Confining the equilibrium size of ¹A₁g in two electrons on six charges 2/3 (regular hexagon)

Two electrons move in the continuum around fixed point charges: X(1), X(2), X(3), X(4), X(5) and X(6) go round a regular hexagon of side R. In atomic units Ĥ = h₁ + h₂ + 1/r₁₂ + C/R, with h = −∇²/2 − (2/3)/r_X(1) − (2/3)/r_X(2) − (2/3)/r_X(3) − (2/3)/r_X(4) − (2/3)/r_X(5) − (2/3)/r_X(6). Here C/R is the centres' exact repulsion, so C is 6·(4/9)/1 + 6·(4/9)/1.732 + 3·(4/9)/2 ≈ 4.873. The point group is D6h, with X(1) at (1.00, 0, 0)R and the others placed by symmetry. E(R) is the lowest level in ¹A₁g (totally symmetric). Where is its minimum, with the shape held fixed?

Bounds are rounded outwards (lower ones down, upper ones up), C is rounded down in the bound for small R, and each chord's constant term comes from its rounded slope. Gaps and percentages come from the printed numbers, and the gaps are rounded up.

At each size, h is replaced by certified lower bounds on its levels, and 1/r₁₂ by the smaller (Q r₁₂ Q)⁻¹ on a set Q of orbital pairs. That is Bazley's lower bound on E, and it also gives a ρ below the next level. A normalized ψ of K correlated Gaussians gives the upper bound λ, with residual r = (Ĥ − λ)ψ. For a shift c that makes Ĥ + c positive, (Ĥ − E)(Ĥ − ρ)/(Ĥ + c) ≥ 0. This weighted form of Temple's inequality puts E within the gap μ(ρ + c)/(ρ − λ) of λ, for a certified μ ≥ ⟨r|(Ĥ + c)⁻¹|r⟩, rounded up far enough to cover the rounding of λ. An uncertified scan with a small basis locates the well and guides the choice of sizes. At R = 3.17, where ρ = −0.175 and c = 1.673:

K | λ | weighted gap
8 | −0.4506 | 0.00302·1.498/0.2756 ≤ 0.0165
16 | −0.45168 | 0.000594·1.498/0.27668 ≤ 0.00322
32 | −0.451886 | 8.18×10⁻⁵·1.498/0.276886 ≤ 0.000443
64 | −0.4519139 | 7.82×10⁻⁶·1.498/0.2769139 ≤ 0.0000424
128 | −0.45191642 | 8.68×10⁻⁷·1.498/0.27691642 ≤ 0.00000470

The well's lowest upper bound is U = −0.45191642, at R = 3.17. Other sizes, each with its own c, can do with fewer Gaussians where they lie well above that:

R | Bazley | ρ | K | λ | weighted gap | best lower bound L | seconds
1.3 | −0.1557 | 0.867 | 8 | −0.13598 | 0.00281·3.019/1.00298 ≤ 0.00846 | −0.14444 | 8.2
2.4 | −0.4384 | 0.004 | 16 | −0.43408 | 0.000521·1.624/0.43808 ≤ 0.00194 | −0.43602 | 9.3
2.95 | −0.4536 | −0.138 | 64 | −0.4508993 | 7.72×10⁻⁶·1.501/0.3128993 ≤ 0.0000371 | −0.4509364 | 39
3.115 | −0.4551 | −0.167 | 128 | −0.45184861 | 8.26×10⁻⁷·1.499/0.28484861 ≤ 0.00000435 | −0.45185296 | 140
3.155 | −0.4551 | −0.173 | 128 | −0.45190868 | 9.52×10⁻⁷·1.493/0.27890868 ≤ 0.00000510 | −0.45191378 | 170
3.17 | −0.4550 | −0.175 | 128 | −0.45191642 | 8.68×10⁻⁷·1.498/0.27691642 ≤ 0.00000470 | −0.45192112 | 150
3.2 | −0.4549 | −0.179 | 128 | −0.45190885 | 8.11×10⁻⁷·1.489/0.27290885 ≤ 0.00000443 | −0.45191328 | 140
3.24 | −0.4547 | −0.185 | 128 | −0.45185341 | 8.73×10⁻⁷·1.482/0.26685341 ≤ 0.00000485 | −0.45185826 | 140
3.38 | −0.4539 | −0.201 | 64 | −0.4512986 | 8.30×10⁻⁶·1.508/0.2502986 ≤ 0.0000501 | −0.4513487 | 41
3.85 | −0.4484 | −0.243 | 64 | −0.4466945 | 8.45×10⁻⁶·1.542/0.2036945 ≤ 0.0000640 | −0.4467585 | 38
5.5 | −0.4254 | −0.315 | 16 | −0.42270 | 0.000632·1.71/0.10770 ≤ 0.01004 | −0.4254 | 14
9.5 | −0.4149 | −0.416 | 32 | −0.400 | no bound | −0.4149 | 16
16 | −0.4138 | −0.410 | 8 | −0.41340 | 0.000275·2.426/0.00340 ≤ 0.19623 | −0.4138 | 14

Scaling lengths by R turns R²Ĥ into a kinetic energy plus R times a fixed potential, so R²E is concave and lies above its chords. Between sizes a and b, R²(E − U) is therefore at least its own chord less |U|(R − a)(b − R). Give each size with L > U the reach w = R√((L − U)/|U|), rounded down. By Cauchy–Schwarz, E stays above U between two sizes whose reaches add up to more than the step between them:

R | L − U | w | w + next w, against the step
1.3 | 0.30747642 | 1.07 | 1.52 > 1.1
2.4 | 0.01589642 | 0.45 | 0.587 > 0.55
2.95 | 0.00098002 | 0.137 | 0.1739 > 0.165
3.115 | 0.00006346 | 0.0369 | 0.04452 > 0.04
3.155 | 0.00000264 | 0.00762 | —
3.17 | −0.00000470 | no reach | —
3.2 | 0.00000314 | 0.00843 | 0.04513 > 0.04
3.24 | 0.00005816 | 0.0367 | 0.1557 > 0.14
3.38 | 0.00056772 | 0.119 | 0.53 > 0.47
3.85 | 0.00515792 | 0.411 | 1.741 > 1.65
5.5 | 0.02651642 | 1.33 | 4.04 > 4
9.5 | 0.03701642 | 2.71 | 7.35 > 6.5
16 | 0.03811642 | 4.64 | —

For small R, uniting the centres and dropping the electrons' repulsion (1s², charge 4) gives E ≥ −16 + 4.8729/R, which is at least 0.24 up to R = 0.3. Its reach there is 0.371, and 1.441 > 1 joins it to R = 1.3. Over R ≤ 16, then, E is lowest between R = 3.155 and 3.2 (±0.71%), which proves a local minimum. The chords there, rounded down to R²E ≥ 4.53526187 − 2.86327193R and 4.57580478 − 2.87606149R, keep E above −0.4519214 and −0.4519276, so that minimum is in [−0.4519276, −0.45191642]. Reaching R = 16 from there costs at least 0.03811642. The minimum is between 0.00747197 and 0.0074832 below separated centres with one 1s electron on a charge 2/3 and one 1s electron on another charge 2/3 (−2/9 − 2/9 = −4/9), a depth known to ±0.075%. Other ways of breaking up, or of changing shape, may lie lower. Bazley's bounds alone first exceed U at R = 2.4 and 3.85, going outwards.